Bounds on the spin states of a tetrahedron of two-orbital ions with three electrons

The cluster has eight orbitals and three electrons, with model parameters in eV:
- ions A, B, C and D: orbitals a and b at ε = 0, with a raised by 0.3; U = 1.5, J = 0.3
Each atom has Σ εᵢnᵢ + U Σ nᵢ↑nᵢ↓, plus Kanamori's (U − 5J/2)nᵢnⱼ − 2J Sᵢ·Sⱼ + J(c†ᵢ↑c†ᵢ↓cⱼ↓cⱼ↑ + h.c.) for each pair of its orbitals. The hopping −t Σσ (c†ᵢσ cⱼσ + h.c.) has t = 0.4 for A(a)–B(a), B(a)–C(a), C(a)–D(a), A(a)–D(a), A(a)–C(a) and B(a)–D(a).

E(S) is this finite model's lowest energy with total spin S. Which spin is lowest, and how much of the Hilbert space does a proof need?

Bounds are rounded outwards (lower ones down, upper ones up, after a tiny safety margin that can shift even round values). Differences and percentages come from the printed numbers.

Write n(s) for an atom with n electrons and spin s. The atomic multiplets used below are
- A, B, C and D: 0(0) at 0; 1(1/2) at 0 and 0.3; 2(1) at 0.9; 2(0) at 1.376, 1.5 and 2.224; 3(1/2) at 3.6

Sort the states of spin S into classes by the multiplet on each atom, merging classes that differ by a symmetry of the bond pattern. If a state's parts have lengths xₖ, then ⟨H⟩ ≥ Σ fₖxₖ² − 2Σ τₖₗxₖxₗ, where fₖ is class k's atomic energy and τₖₗ, for l < k, is the norm of the hopping between two classes. So this comparison matrix's lowest eigenvalue bounds E(S) from below. H also conserves the parity of the electron count in each of {A(a), B(a), C(a), D(a)}, A(b), B(b), C(b) and D(b), so each parity sector can have its own matrix, and E(S) is at least the least of their bounds. Numerically a lowest state lies in (even, even, odd, even, even) for S = 1/2 and (odd, even, even, odd, odd) for S = 3/2. There the matrix has six classes for S = 1/2 and two classes for S = 3/2. Hopping within a class lowers f by the amount shown.

class | A B C D | f | τ to earlier rows, S = 1/2 | τ to earlier rows, S = 3/2 | x² at the bound, S = 1/2 | true weight
1 | 1(1/2) 1(1/2) 1(1/2) 0(0) | 0.3 | no such state | 0.400 within | – | –
2 | 1(1/2) 1(1/2) 1(1/2) 0(0) | 0.6 | 0.800 within | no such state | 0.590 | 0.593
3 | 2(1) 1(1/2) 0(0) 0(0) | 0.9 | no such state | 0.800 to 1, 0.400 within | – | –
4 | 2(1) 1(1/2) 0(0) 0(0) | 1.2 | 0.693 to 2, 0.800 within | no such state | 0.206 | 0.231
5 | 2(0) 1(1/2) 0(0) 0(0) | 1.376 | 0.433 to 2, 0.187 to 4 | no such state | 0.027 | 0.029
6 | 2(0) 1(1/2) 0(0) 0(0) | 1.8 | 0.632 to 2, 0.108 to 5, 0.800 within | no such state | 0.074 | 0.041
7 | 2(0) 1(1/2) 0(0) 0(0) | 2.224 | 1.05 to 2, 0.453 to 4, 0.261 to 6 | no such state | 0.092 | 0.095
8 | 3(1/2) 0(0) 0(0) 0(0) | 3.6 | 0.849 to 4, 0.490 to 6 | no such state | 0.011 | 0.011

With their entries unrounded, the matrices' lowest eigenvalues are at least −1.339 and −0.655. Next, keep all states below a cut in f. Alone they give an upper bound. Keeping their coupling to the rest, whose own block is replaced by floors from its comparison matrix, gives a lower bound. For S = 1/2 the cuts keep 76 and 160 of 168 states. The last row is a verified diagonalization, and the others took 0.2 s in all.

method | E(1/2) | E(3/2)
classes by charge alone | ≥ −1.465 | ≥ −0.689
classes by multiplet | ≥ −1.339 | ≥ −0.655
classes by multiplet and parity | ≥ −1.339 | ≥ −0.655
cut at 1 eV | [−1.339, −0.499] | [−0.655, −0.654]
cut at 3 eV | [−1.253, −1.202] | [−0.655, −0.654]
all states | [−1.2530, −1.2529] | [−0.6545, −0.6544]

For S = 1/2 the multiplet bound in the sector shown misses the last row's upper end by 0.0861 eV, or 6.9% of |E(1/2)|, which measures the gain from hopping. Making the true state's couplings between classes all negative changes nothing, so the slack comes from its parts not attaining the norms and floors. The ground state is a doublet, and the quartet is 598.4 to 598.6 meV higher. Given its upper bound, the rows down to classes by charge alone already exclude the other spin shown.

With every hopping scaled, the bound by multiplet and parity and a numerical eigenvector give these brackets.

factor | E(1/2) | E(3/2) | width/|E(1/2)|
0.25 | [−0.00001, 0.00001] | [−0.00001, 0.00001] | –
0.5 | [−0.208, −0.172] | [−0.10001, −0.09999] | 21%
1.5 | [−2.535, −2.398] | [−1.23694, −1.23693] | 5.7%
2 | [−3.754, −3.567] | [−1.82789, −1.82788] | 5.2%